Is there a complete gap above band 2 of a body-centred tetragonal lattice with space group I4₁/amd?

An atom in the infinite continuum has H = −∇² + V with

V = −5 (cos 2x sin y sin z + cos x cos 2y cos z).

The coordinates are the phases bᵢ·r of the conventional cell's reciprocal basis, so ∇² = ∂x² + ∂y² + 0.75∂z², with energies in units of ħ²b₁²/2m. Reciprocal vectors G = (h, j, l) have integer entries with h + j + l even, and |G|² = h² + j² + 0.75l². Bound Δ = min E₃(k) − max E₂(k), over the whole Brillouin zone of the primitive cell.

Bounds are rounded outwards (lower ones down, upper ones up), and squared distances are rounded up. Percentages and bounds on Δ come from the printed numbers, unless marked “before rounding” or “by slope”.

Term by term V ≥ −(5×2) = −10, and subdividing the cell proves V ≥ v = −7.08. Treated as separate oscillators (uncertified), the wells give Δ ≈ 0.48.

well at (in units of π) | per primitive cell | V | curvatures κ | quanta √(2κ) | lowest level
(0, 1/2, 3/4) | 2 | −7.07 | 5.30, 17.7, 17.7 | 3.26, 5.95, 5.95 | 0.51
(0, 0, 0) | 4 | −5.00 | 2.67, 5.00, 21.1 | 2.31, 3.16, 6.50 | 0.99

Symmetry and time reversal leave 1/16 of the zone, a polyhedron with corners Γ = (0, 0, 0), (1/2, 1/2, 0), (1/2, 1/2, 1/2), (0, 0, 1), (7/8, 0, 0), (1/8, 0, 1), (7/8, 1/8, 0) and (1/8, 1/8, 1), where |k|² ≤ 25/32. Plane waves up to a cutoff give upper bounds. On the rest H(k) ≥ d(G) = (|G| − |k|max)² − 7.08. If every d exceeds 0, subtracting Σ V|G⟩⟨G|V/(d) over them (Schur) gives a lower matrix, whose levels below 0 are lower bounds at every k. Where a coarse search puts the edges, the two matrices give:

G² up to | waves | least d | E₂ at Γ | E₃ at (1/2, 0, 1/2)
5 | 27 | (√5.75 − 0.884)² − 7.08 ≈ −4.8 | ≤ 0.103, no lower bound | ≤ 0.438, no lower bound
8 | 63 | (√9.75 − 0.884)² − 7.08 ≈ −2.1 | ≤ −0.209, no lower bound | ≤ −0.186, no lower bound
14 | 145 | (√15.75 − 0.884)² − 7.08 ≈ 2.4 | [−0.796, −0.686] | [−0.571, −0.430]
23.75 | 305 | (√25.75 − 0.884)² − 7.08 ≈ 10.5 | [−0.727, −0.708] | [−0.4661, −0.4570]
32 | 471 | (√34 − 0.884)² − 7.08 ≈ 17.4 | [−0.7168, −0.7155] | [−0.46158, −0.46085]

With 471 waves, the symmetry points and corners show that Δ ≤ −0.46 + 0.717 = 0.257:

k | levels for V = 0 | lower bands, roughly | E₂ | E₃
Γ | 0, 7/4 (×8) | −1.11 | [−0.717, −0.715] | [−0.153, −0.151]
(1/2, 0, 1/2) | 7/16 (×2), 23/16 (×4) | −0.91 | [−0.817, −0.814] | [−0.462, −0.460]
(1/2, 1/2, 0) | 1/2 (×2), 5/4 (×4) | −0.87 | [−0.873, −0.870] | [−0.226, −0.224]
(1/2, 1/2, 1/2) | 11/16 (×4) | −0.85 | [−0.848, −0.845] | [−0.383, −0.381]
(0, 0, 1) | 3/4 (×2), 1 (×4) | −0.81 | [−0.807, −0.805] | [−0.261, −0.259]
(7/8, 0, 0) | 0.77 (×3) | −0.82 | [−0.804, −0.801] | [−0.279, −0.278]
(7/8, 1/8, 0) | 25/32 (×4) | −0.81 | [−0.817, −0.814] | [−0.270, −0.269]

In between, use that H(k) − |k|² is affine in k. Cut the domain into five cells and freeze the two lowest states of each centre. Their top Ritz value is at least E₂ and convex in k, so the corners prove E₂ ≤ −0.312:

corners | top Ritz value there
Γ, (0, 0, 1), (1/8, 0, 1), (1/8, 1/8, 1) | −0.318, −0.712, −0.710, −0.702
Γ, (1/2, 1/2, 0), (1/2, 1/2, 1/2), (7/8, 1/8, 0) | −0.319, −0.789, −0.686, −0.626
Γ, (1/2, 1/2, 1/2), (1/8, 0, 1), (1/8, 1/8, 1) | −0.344, −0.609, −0.629, −0.645
Γ, (1/2, 1/2, 1/2), (7/8, 0, 0), (1/8, 0, 1) | −0.392, −0.650, −0.421, −0.449
Γ, (1/2, 1/2, 1/2), (7/8, 0, 0), (7/8, 1/8, 0) | −0.312, −0.621, −0.669, −0.687

For E₃, cut the domain afresh, and in each cell add to the lower matrix a large multiple of the projector on the centre's two lowest states. That has rank two, so the least eigenvalue μ is still at most E₃. For any point c, μ − |k − c|² is concave in k, so its least value at the corners bounds the whole cell. With rounded entries this gives E₃ ≥ −0.747:

corners | μ there | c | squared distance to c | least difference
Γ, (0, 0, 1), (1/8, 0, 1), (1/8, 1/8, 1) | −0.284, −0.332, −0.345, −0.353 | (0.07, 0.07, 0.54) | 0.229, 0.169, 0.167, 0.165 | −0.518
Γ, (1/2, 1/2, 0), (1/2, 1/2, 1/2), (7/8, 1/8, 0) | −0.171, −0.248, −0.473, −0.315 | (0.49, 0.3, 0.27) | 0.385, 0.095, 0.080, 0.234 | −0.556
Γ, (1/2, 1/2, 1/2), (1/8, 0, 1), (1/8, 1/8, 1) | −0.225, −0.414, −0.388, −0.392 | (0.25, 0.2, 0.58) | 0.355, 0.158, 0.188, 0.154 | −0.580
Γ, (1/2, 1/2, 1/2), (7/8, 0, 0), (1/8, 0, 1) | −0.178, −0.463, −0.347, −0.473 | (0.46, 0, 0.55) | 0.439, 0.254, 0.400, 0.265 | −0.747
Γ, (1/2, 1/2, 1/2), (7/8, 0, 0), (7/8, 1/8, 0) | −0.179, −0.468, −0.314, −0.306 | (0.51, 0.26, 0.26) | 0.379, 0.101, 0.252, 0.203 | −0.569

Conversely, E₂ ≥ −0.7168 at Γ and E₃ ≤ −0.46085 at (1/2, 0, 1/2), so Δ ≤ 0.25595. The slack is the distance to that, as a share of its size. Now bisect the worst cell repeatedly, each half keeping its parent's bound if that is better. Here the corner values and distances aren't rounded. For comparison, the last column uses only that √(E + 7.08) has slope at most 1 in k, with at least as many cells.

cells | max E₂ ≤ | min E₃ ≥ | Δ ≥ | slack | time | Δ ≥, by slope
5 + 5 | −0.312 | −0.741 | −0.429 | 268% | 1.1 s | −6.266
8 + 8 | −0.344 | −0.576 | −0.232 | 191% | 2.1 s | −5.596
40 + 40 | −0.637 | −0.515 | 0.122 | 52% | 11 s | −3.100
200 + 200 | −0.709 | −0.468 | 0.241 | 5.8% | 55 s | −1.600
800 + 800 | −0.7155 | −0.4618 | 0.2537 | 0.88% | 210 s | −0.803

So 0.2537 ≤ Δ ≤ 0.25595, and the gap is complete. Before rounding, the cutoff's uncertainty in the two levels behind the upper bound makes up 93% of this interval. The cells that could still hold the edges are too spread out to locate them. The oscillator estimate is about 1.9 times the gap.

The same proof at other depths gives:

V scaled by | max E₂ | min E₃ | Δ
0.25 | [1.365, 1.366] | [0.531, 0.535] | [−0.835, −0.830]
0.5 | [0.776, 0.777] | [0.312, 0.316] | [−0.465, −0.460]
0.75 | [0.078, 0.080] | [−0.026, −0.021] | [−0.106, −0.099]
1 | [−0.7168, −0.7155] | [−0.4618, −0.46085] | [0.2537, 0.25595]

The gap opens between 0.75 and 1 times this depth.